Temple's bound for HeH₄⁵⁺ as a centred trigonal pyramid

Nucleus 1 (charge 1) is at (0,0,0); nuclei 2–4 (charge 1) are at height z = 0, 2 from the z axis, at azimuths 0°, 120° and 240°; nucleus 5 (charge 2) is at (0,0,2). They are held fixed. An electron in ℝ³, at distances r₁, …, r₅ from them, has H = −½Δ − 1/r₁ − 1/r₂ − 1/r₃ − 1/r₄ − 2/r₅ in atomic units. We enclose its ground energy E from a trial function's mean ⟨H⟩ and variance σ².

Bounds are rounded outwards (lower ones down, upper ones up), and gaps come from the printed numbers. Each basis's ⟨H⟩ and Eckart's numerator are rounded up, and ρ and Eckart's denominator down.

The point group C₃v makes the sites within {2–4} equivalent. The distances, which the sums use unrounded, are
site | to 1 | to 2 | to 3 | to 4 | to 5 | others' charge/distance, summed | ⟨H⟩ in its 1s orbital
1 | 0 | 2 | 2 | 2 | 2 | 2.50 | −2.86
2 | 2 | 0 | 3.46 | 3.46 | 2.83 | 1.78 | −2.25
5 | 2 | 2.83 | 2.83 | 2.83 | 0 | 1.56 | −3.56

The ground state has no node, so the group leaves it unchanged, and all trial functions below are invariant too. If ρ is at most the next level of that symmetry, then ⟨(H−E)(H−ρ)⟩ ≥ 0, so E ≥ ⟨H⟩ − σ²/(ρ − ⟨H⟩) once ⟨H⟩ < ρ. Birman–Schwinger with N Sturmian shells on each of the 5 sites and a bounded tail certifies these floors under the first three such levels:
N | lowest | second | third | time
2 | −5.56 | −3.70 | −3.49 | 40 ms
4 | −4.06 | −2.95 | −2.09 | 40 ms
6 | −3.76 | −2.87 | −1.93 | 60 ms
8 | −3.68 | −2.84 | −1.91 | 0.1 s
12 | −3.64 | −2.83 | −1.90 | 2.4 s
16 | −3.626 | −2.819 | −1.891 | 8.5 s
So take ρ = −2.82.

As a first trial function u, add up
e^(−0.3r₁²) + e^(−1.5r₁²);
e^(−0.3r₅²) + 10e^(−1.5r₅²) + 9e^(−10r₅²).
With T = −½Δ and V = T − H, normalized u has ⟨T⟩ = 1.904, ⟨V⟩ = 5.453, ‖Tu‖² = 14.03, 2⟨Tu,Vu⟩ = 40.82 and ⟨V²⟩ = 43.38. So ⟨H⟩ is in [−3.549, −3.548] and σ² = ‖Hu‖² − ⟨H⟩² ≈ 14.03 − 40.82 + 43.38 − 12.59, from unrounded integrals, is at most 4.01, which gives E ≥ −3.549 − 4.01/0.728 ≥ −9.06.

Now give each site Gaussians with exponents 0.08×2.5ʲ, j = 0–31 for s, 1–10 for p, 1–6 for d and 2–4 for f, and keep their combinations of that symmetry; the interval integrals take 6.4 s. Temple uses the Ritz vector, and Lehmann's bound is Temple's maximized over the basis, which grows in j or in angular momentum, whichever gives the smaller σ². The split is the percentage of σ² within 0.06 of a site, from 0.06 to 0.6, and beyond 0.6 (uncertified).
basis | size | ⟨H⟩ | σ² ≤ | split | Temple | Lehmann | its gap/(−E)
s, j≤3 | 12 | −3.394 | 3.42 | 35/54/11 | −9.36 | −6.37 | 82%
s, j≤6 | 21 | −3.583 | 2.94 | 84/14/2 | −7.44 | −5.06 | 41%
s, j≤10 | 33 | −3.589 | 0.649 | 90/2/8 | −4.44 | −4.14 | 15%
s, j≤15 | 48 | −3.589 | 0.125 | 50/8/42 | −3.76 | −3.75 | 4.5%
sp, j≤15 | 88 | −3.6148 | 0.0632 | 94/1/5 | −3.695 | −3.658 | 1.2%
sp, j≤20 | 103 | −3.6148 | 0.00998 | 62/5/33 | −3.628 | −3.627 | 0.34%
sp, j≤25 | 118 | −3.61488 | 0.00446 | 15/12/73 | −3.6205 | −3.6198 | 0.14%
spd, j≤25 | 148 | −3.61545 | 0.000905 | 70/5/25 | −3.6166 | −3.6165 | 0.029%
spd, j≤31 | 166 | −3.615457 | 0.000332 | 17/14/69 | −3.61588 | −3.61579 | 0.0092%
spdf, j≤31 | 190 | −3.615475 | 0.000119 | 36/12/52 | −3.61563 | −3.61561 | 0.0037%
In the last row Temple's bound is 0.000119/0.795 ≈ 0.00015 under ⟨H⟩, and beats the Sturmian floor −3.626.

Raising the top exponent from 74506 to 7.3×10⁶ divides σ² by 6.3 and lifts Temple's bound by 0.067, while the unrounded ⟨H⟩ moves by 3×10⁻⁸. A missing cusp costs variance in proportion to (charge × ψ)² at the site. The best ψ has |ψ| = 0.18 at {1}, |ψ| = 0.032 at {2–4} and |ψ| = 1.5 at {5}, which, counting every site, predicts shares of <1%, <1% and 100%; within 0.06 of the sites, the row sp, j≤15 has <1%, <1% and 100%. In the row s, j≤6, Lehmann's vector cuts Temple's error, measured from −3.615475, 2.6-fold although only 40% of it is the wanted state; 57% is the last row's second Ritz state, at −2.81.

Leaving out some of the 190 functions moves the two unrounded bounds as follows:
left out | ⟨H⟩ rises by | Lehmann falls by
j>10 | 2.8×10⁻⁵ | 0.20
exponents up to 0.2 | 5.1×10⁻⁵ | 0.00022
p | 0.0053 | 0.0097
d | 0.00037 | 0.0026
f | 1.8×10⁻⁵ | 0.00018
those on {1} | 0.0031 | 0.0020
those on {2–4} | 0.00033 | 0.00041
those on {5} | 0.34 | 0.16

The second level's floor from N = 2, −3.70, is under E itself and can't serve as ρ. With ρ = −2.95 from N = 4, Temple's last gap would be 0.00018 in place of 0.00015. Lehmann's method with two levels under ρ = −1.9 gives E ≥ −3.61554. Its floor for the second level of this symmetry, with the second Ritz value, puts that level in [−2.814674, −2.814622], which is [0.80080, 0.80092] above E. By Eckart's inequality, at most (⟨H⟩ − E)/(ρ − E) ≤ 6.5×10⁻⁵/0.795 ≤ 8.2×10⁻⁵ of the last Ritz vector's squared norm lies outside the true state. Altogether −3.61554 ≤ E ≤ −3.615475.